Moment hierarchy for the spin-1/2 Heisenberg model on the Shastry–Sutherland lattice with centred squares, J = (1, 1, 1)

Spins 1/2 sit on the infinite Shastry–Sutherland lattice with centred squares. Its 2D cell has six sites (A1 to A4, B1, B2), and A2(0,−1) is A2 shifted by (0,−1) cells. Each cell's 18 bonds form three symmetry classes:
class 1, J₁ = 1: A1–A2, A1–A2(0,−1), A1–A3, A1–A3(−1,0), A2–A4, A2–A4(−1,0), A3–A4, A3–A4(0,−1) (making a connected net)
class 2, J₂ = 1: A1–A4(−1,0), A2–A3(0,1) (making dimers)
class 3, J₃ = 1: A1–B1, A1–B2, A2–B1(0,1), A2–B2, A3–B1(1,0), A3–B2, A4–B1(1,1), A4–B2 (spokes, making a connected net)
H = Σ J Sᵢ·Sⱼ counts each bond once, with ħ = 1. Bound the ground-state energy per site, e.

Bounds and proved ranges are rounded outwards (lower ends down, upper ends up), and a tiny safety margin can shift even round values. Gaps and percentages come from the printed numbers.

Let c₁, c₂, c₃ be the means of ⟨S·S⟩ over each class. Then e = (4/3)c₁ + (1/3)c₂ + (4/3)c₃. Adding angular momenta shows 2c₁ + c₂ ≥ −3/4 on a triangle (A1, A2, A4(−1,0)) and c₁ + 2c₃ ≥ −3/4 on a triangle (A1, A2, B2). Multiplying by 1/3 and 2/3 and summing gives e ≥ −0.7500.

Any state bounds e from above. These repeat a unit along the given cell vectors, perhaps with commuting or disjoint gates on top, so that interval arithmetic can evaluate them on the infinite lattice.
optimized unit | repeated by | e ≤
twelve unentangled spins | (1,1) (1,−1) | −0.3333
twelve spins with 36 commuting gates exp(−iθSᶻSᶻ), one a bond, in local axes | (1,1) (1,−1) | −0.4610
one 12-site cluster | (1,1) (1,−1) | −0.4682
one 12-site cluster joined by three 4-site gates | (1,1) (1,−1) | −0.4927

The matrix ⟨P†Q⟩ over any list of operators is positive semidefinite in every state. A ground state averaged over symmetries keeps its energy, so entries can be equated under translations and 8 point operations, and many vanish or coincide by spin symmetries and time reversal. Optimizing over the remaining entries, or moments, is a semidefinite program, whose dual certificate is verified in interval arithmetic. Lists are centred on A1 and B1, with 1 included, and reach is the sum of an operator's sites' distances from the centre, in bonds. For example, with A1, A2, A4(−1,0) as sites 0 to 2, the matrix's real part, summed over components, includes
P \ Q | S₀ | S₁ | S₂ | iS₀×S₁ | iS₀×S₂
S₀ | 3/4 | c₁ | c₂ | −c₁ | −c₂
S₁ | c₁ | 3/4 | c₁ | c₁ | 0
S₂ | c₂ | c₁ | 3/4 | 0 | c₂
iS₀×S₁ | −c₁ | c₁ | 0 | 3/8 − (1/2)c₁ | (1/2)c₁
iS₀×S₂ | −c₂ | 0 | c₂ | (1/2)c₁ | 3/8 − (1/2)c₂

rung | operators added (how many at each centre) | moments | e ≥ | relative gap to −0.4927 | uncertified c₁, c₂, c₃ | seconds
1 | Sᵢ to reach 1 (8+5) | 10 | −1.0488 | 113% | −0.35, −0.27, −0.36 | <0.1
2 | Sᵢ to reach 2 (23+17) | 35 | −1.0001 | 103% | −0.31, −0.26, −0.37 | <0.1
3 | Sᵢ·Sⱼ on bonds to reach 3 (36+24) | 149 | −0.7501 | 52% | −0.25, −0.25, −0.25 | <0.1
4 | Sᵢ×Sⱼ on bonds to reach 4 (53+36) | 520 | −0.6085 | 24% | −0.16, −0.21, −0.25 | 0.1
5 | rank-2 SᵢSⱼ on bonds to reach 3 (36+24) | 520 | −0.6085 | 24% | −0.16, −0.21, −0.25 | 0.2
6 | products of spins two steps apart to reach 2 (87+42) | 1379 | −0.6000 | 22% | −0.16, −0.21, −0.24 | 1
7 | three-spin products to reach 2 (84+24) | 1379 | −0.5898 | 20% | −0.15, −0.23, −0.23 | 1
8 | Sᵢ to reach 3 (47+37); Sᵢ×Sⱼ on bonds to reach 6 (118+92); three-spin products to reach 3 (200+104) | 4439 | −0.5773 | 17% | −0.14, −0.22, −0.23 | 31
Rank 2 is the symmetric traceless part of the tensor product, and pairs two steps apart get all three products. Three-spin products live on connected triples, as Sᵢ(Sⱼ·Sₖ) and Sᵢ·(Sⱼ×Sₖ). The levels of a triangle require 2c₁ + c₂ ≥ −0.75, but rungs 1 and 2 have −0.97 and −0.88. Rung 3 has −0.75.

Starting from rung 7's −0.5898, each group of operators is either dropped or extended by one shell, and the extensions' gains were used to choose rung 8:
operators | e ≥ if dropped | next reach (how many) | moments | e ≥ if extended
Sᵢ | −0.5984 | 3 (47+37) | 1836 | −0.5884
Sᵢ·Sⱼ on bonds | −0.5907 | 4 (53+36) | 1572 | −0.5894
Sᵢ×Sⱼ on bonds | −0.5994 | 5 (90+68) | 2162 | −0.5841
rank-2 SᵢSⱼ on bonds | −0.5898 | 4 (53+36) | 1572 | −0.5898
products of spins two steps apart | −0.5974 | 3 (189+114) | 2603 | −0.5862
three-spin products | −0.6000 | 3 (200+104) | 2267 | −0.5813
Dropping three-spin products costs most, 0.0102 or 11% of that rung's gap. Of the extensions that were run, that of three-spin products gains most, 0.0085 or 8.8% of that rung's gap. Adding Sᵢ·Sⱼ on bonds gained 0.25 at first, but only 0.0009 of that is lost by dropping them now.

Rung 8 raises the −0.7500 worked out above to −0.5773, with a separate certificate that isn't printed. So −0.5773 ≤ e ≤ −0.4927, which is 0.1594 to 0.2440 below the unentangled state's −0.3333. Diagonalizing 18 sites with periods (1,1) (1,−2) gives an uncertified −0.5497. Minimizing and maximizing a mean under rung 7 and e ≤ −0.4927 bounds it too.
symmetry-averaged mean | rung 8, uncertified | best trial state | proved range
c₁ | −0.145 | −0.052 | −0.331 to 0.041
c₂ | −0.220 | −0.327 | −0.629 to 0.214
c₃ | −0.233 | −0.236 | −0.313 to −0.070
S·S on A1–B1(0,1) (2 steps) | 0.128 | not run | −0.149 to 0.200
S·S on A1–A4 (2 steps) | 0.157 | not run | ≥ −0.108
S·S on A1–B1(1,1) (3 steps) | −0.116 | not run | ≥ −0.472
S·S on A1–B1(−1,0) (3 steps) | 0.038 | not run | not run
S·S on A1–B1(1,−1) (4 steps) | 0.017 | not run | not run

At other values of J₂, rung 7 and a state with commuting gates, its repeating unit and angles chosen afresh for each row, give these bounds, beside the rung's uncertified means:
J₂ | e ≥ | e ≤ | relative gap | c₁ | c₂ | c₃ | S·S on A1–B1(0,1)
0.25 | −0.5700 | −0.4798 | 19% | −0.25 | 0.04 | −0.18 | 0.10
0.5 | −0.5692 | −0.4688 | 21% | −0.22 | −0.03 | −0.20 | 0.12
0.75 | −0.5753 | −0.4599 | 25% | −0.19 | −0.12 | −0.22 | 0.13
1.25 | −0.6131 | −0.4962 | 24% | −0.11 | −0.33 | −0.25 | 0.14
1.5 | −0.6441 | −0.5364 | 20% | −0.08 | −0.41 | −0.25 | 0.15
2 | −0.7222 | −0.6279 | 15% | −0.04 | −0.51 | −0.25 | 0.15